The Neumann gap of a polyomino of 18 squares

· · · A · · ·
· · B C · · ·
· · D · · E ·
F G H I J K L
M N O P Q R ·

With ∂ψ/∂n = 0 on the boundary of these 18 unit squares, the continuum −∇² has λ₁ = 0. Bound λ₂. Does the Payne–Weinberger bound for convex regions survive?

Bounds are rounded outwards (lower ones down, upper ones up). Widths and ratios come from the printed bounds.

Let m be the mean of ψ on a square. Over adjacent pairs, Σ(m − m′)² ≤ ∫|∇ψ|², and the variance within the squares is at most ∫|∇ψ|²/π². Adding the variances between and within them gives 1/λ₂ ≤ 1/a + 1/π², where a is the gap of the squares' graph Laplacian.

Dropping FM, GN, IP, JQ and KR leaves a tree. Join every pair of squares by its path. By Cauchy–Schwarz, 18/a is at most the largest total length of the paths through one link.

link | smaller side | sizes | each side's summed distances to it | total length
HO | MNOPQR | 6, 12 | 9, 27 | 6×12 + 12×9 + 6×27 = 342
HI | EIJKL | 5, 13 | 9, 28 | 5×13 + 13×9 + 5×28 = 322
IJ | EJKL | 4, 14 | 5, 41 | 4×14 + 14×5 + 4×41 = 290
DH | ABCD | 4, 14 | 6, 32 | 4×14 + 14×6 + 4×32 = 268
JK | EKL | 3, 15 | 2, 55 | 3×15 + 15×2 + 3×55 = 240
BD | ABC | 3, 15 | 3, 46 | 3×15 + 15×3 + 3×46 = 228
OP | PQR | 3, 15 | 3, 42 | 3×15 + 15×3 + 3×42 = 216
BC | AC | 2, 16 | 1, 61 | 2×16 + 16×1 + 2×61 = 170
PQ | QR | 2, 16 | 1, 57 | 2×16 + 16×1 + 2×57 = 162
NO | MN | 2, 16 | 1, 45 | 2×16 + 16×1 + 2×45 = 138
GH | FG | 2, 16 | 1, 39 | 2×16 + 16×1 + 2×39 = 126
AC | A | 1, 17 | 0, 77 | 17 + 77 = 94
QR | R | 1, 17 | 0, 73 | 17 + 73 = 90
EK | E | 1, 17 | 0, 71 | 17 + 71 = 88
KL | L | 1, 17 | 0, 71 | 17 + 71 = 88
MN | M | 1, 17 | 0, 61 | 17 + 61 = 78
FG | F | 1, 17 | 0, 55 | 17 + 55 = 72

So a ≥ 1/19 and λ₂ ≥ 0.0523. The full Laplacian has the diagonal (1, 2, 2, 2, 1, 2, 3, 4, 3, 3, 4, 1, 2, 3, 3, 3, 3, 2). With 0.114 taken off it, the pivots are 0.886, 1.89, 0.227, 0.118, 0.886, 1.89, 2.36, −5.02, 3.09, 2.56, 2.37, 0.464, 1.25, 1.32, 2.48, 2.18, 1.77, 0.019. Only H's is negative, so a > 0.114 and λ₂ ≥ 0.112. From above, try a bilinear ψ with these corner values:

  ·   ·   ·  22  22   ·   ·   ·
  ·   ·  17  20  21   ·   ·   ·
  ·   ·  13  16  20 −16 −16   ·
  5   5   6   3  −7 −14 −16 −17
  5   4   3  −1  −7 −12 −15 −17
  5   4   2  −2  −7 −12 −14   ·

Summed from A to R, ∫|∇ψ|² = (16 + 150 + 84 + 636 + 16 + 4 + 28 + 148 + 424 + 226 + 52 + 16 + 6 + 16 + 102 + 184 + 150 + 40)/6 = 383, ∫ψ² = (16264 + 9876 + 13380 + 3558 + 8656 + 814 + 742 + 346 + 532 + 3712 + 7336 + 9514 + 732 + 388 + 60 + 742 + 3324 + 6340)/36 = 7193/3 and ∫ψ = 3/4. Without its mean, ψ gives λ₂ ≤ 0.160. On triangles of diameter h, Crouzeix–Raviart elements with Liu's correction, and conforming linear ones, give these lower and upper bounds:

h | edges | lower | upper | width/upper | time
1 | 122 | 0.128 | 0.161 | 20% | 7 ms
1/2 | 460 | 0.137 | 0.150 | 8.7% | 20 ms
1/4 | 1784 | 0.1406 | 0.1458 | 3.6% | 30 ms
1/8 | 7024 | 0.1421 | 0.1442 | 1.5% | 0.2 s (also bounding λ₃ to λ₆)

The farthest corners are 7 apart across and 2 in height. For a convex region, Payne and Weinberger would give λ₂ ≥ π²/53 = 0.186. Here that is false: it is 1.29 times the upper bound 0.1442, and the bilinear trial state already refutes it.